An electron in an orthorhombic nanocrystal with 8 facets

In nm, the crystal is cut out by x ≤ 3, y ≤ 5 and x + z ≤ 9, with their images under all sign changes. Bound the lowest eigenvalue λ of the continuum −∇² with hard walls, and the confinement energy 38.1λ/m meV for an effective mass of m = 0.067 electron masses.

Bounds are rounded outwards (lower ones down, upper ones up). Gaps, percentages and energies in meV come from the printed bounds.

facet | copies | corners | area | distance from (0, 0, 0) | copies×area/distance
x = 3 | 2 | (3, −5, −6), (3, 5, −6), (3, 5, 6), (3, −5, 6) | 120 | 3 | 80
y = 5 | 2 | (−3, 5, −6), (−3, 5, 6), (0, 5, 9), (3, 5, 6), (3, 5, −6), (0, 5, −9) | 90 | 5 | 36
x + z = 9 | 4 | (3, −5, 6), (3, 5, 6), (0, 5, 9), (0, −5, 9) | 30√2 | 9√2/2 | 80/3

The volume is 240 + 300 + 360 = 900, and a ball of that volume has a lower level (Faber–Krahn), so λ ≥ 0.2751. A trial state that is constant on scaled copies of the surface gives λ ≤ π²Σ(area/distance)/(3×volume) ≈ π²×142.67/(3×900.00), at most 0.5216.

The section at height z or −z has the area S = 60 for 0 ≤ z ≤ 6 and 180 − 20z for 6 ≤ z ≤ 9. By Faber–Krahn in the plane it costs at least V = (2.4048255…)²π/S, so the lowest level of −f″ + Vf is a lower bound. With each slab's least V, integrate −f″ + Vf = 0.336f downwards from f(9) = 0:

down to z | largest S | V ≥ | −f′/f
8.5 | 10.00 | 1.81 | 2.24
8 | 20.00 | 0.908 | 1.21
7.5 | 30.00 | 0.605 | 0.844
7 | 40.00 | 0.454 | 0.637
6.5 | 50.00 | 0.363 | 0.493
6 | 60.00 | 0.302 | 0.382
5.5 | 60.00 | 0.302 | 0.306
5 | 60.00 | 0.302 | 0.251
4.5 | 60.00 | 0.302 | 0.208
4 | 60.00 | 0.302 | 0.173
3.5 | 60.00 | 0.302 | 0.143
3 | 60.00 | 0.302 | 0.118
2.5 | 60.00 | 0.302 | 0.095
2 | 60.00 | 0.302 | 0.074
1.5 | 60.00 | 0.302 | 0.055
1 | 60.00 | 0.302 | 0.037
0.5 | 60.00 | 0.302 | 0.020
0 | 60.00 | 0.302 | 0.0027

With no node and f still growing at the middle, λ ≥ 0.336. Among states even under x → −x, y → −y and z → −z, Liu's Crouzeix–Raviart bound (8505 faces) puts the first two levels above 0.388 and 0.668. Given the second, Lehmann–Goerisch turns each Ritz upper bound into a lower one, here with polynomials on 59 tetrahedra:

degree | functions | lower | upper | gap/upper | time
2 | 86 | 0.408 | 0.421 | 3.1% | 20 ms
3 | 281 | 0.41586 | 0.41629 | 0.10% | 40 ms
4 | 656 | 0.416086 | 0.416160 | 0.018% | 90 ms
6 | 2182 | 0.416128 | 0.416139 | 0.0026% | 0.5 s

With 0.416128 ≤ λ ≤ 0.416139, the energy is 236.633 to 236.641 meV, of which Faber–Krahn proves 66% and the slices 81%. The lowest level that is odd under x → −x lies in [1.2363, 1.2453], by the same method, so it is 466.3 to 471.6 meV higher. The lowest level that is odd under y → −y lies in [0.71203, 0.71227], by the same method, so it is 168.26 to 168.41 meV higher. The lowest level that is odd under z → −z lies in [0.54482, 0.54507], by the same method, so it is 73.17 to 73.33 meV higher.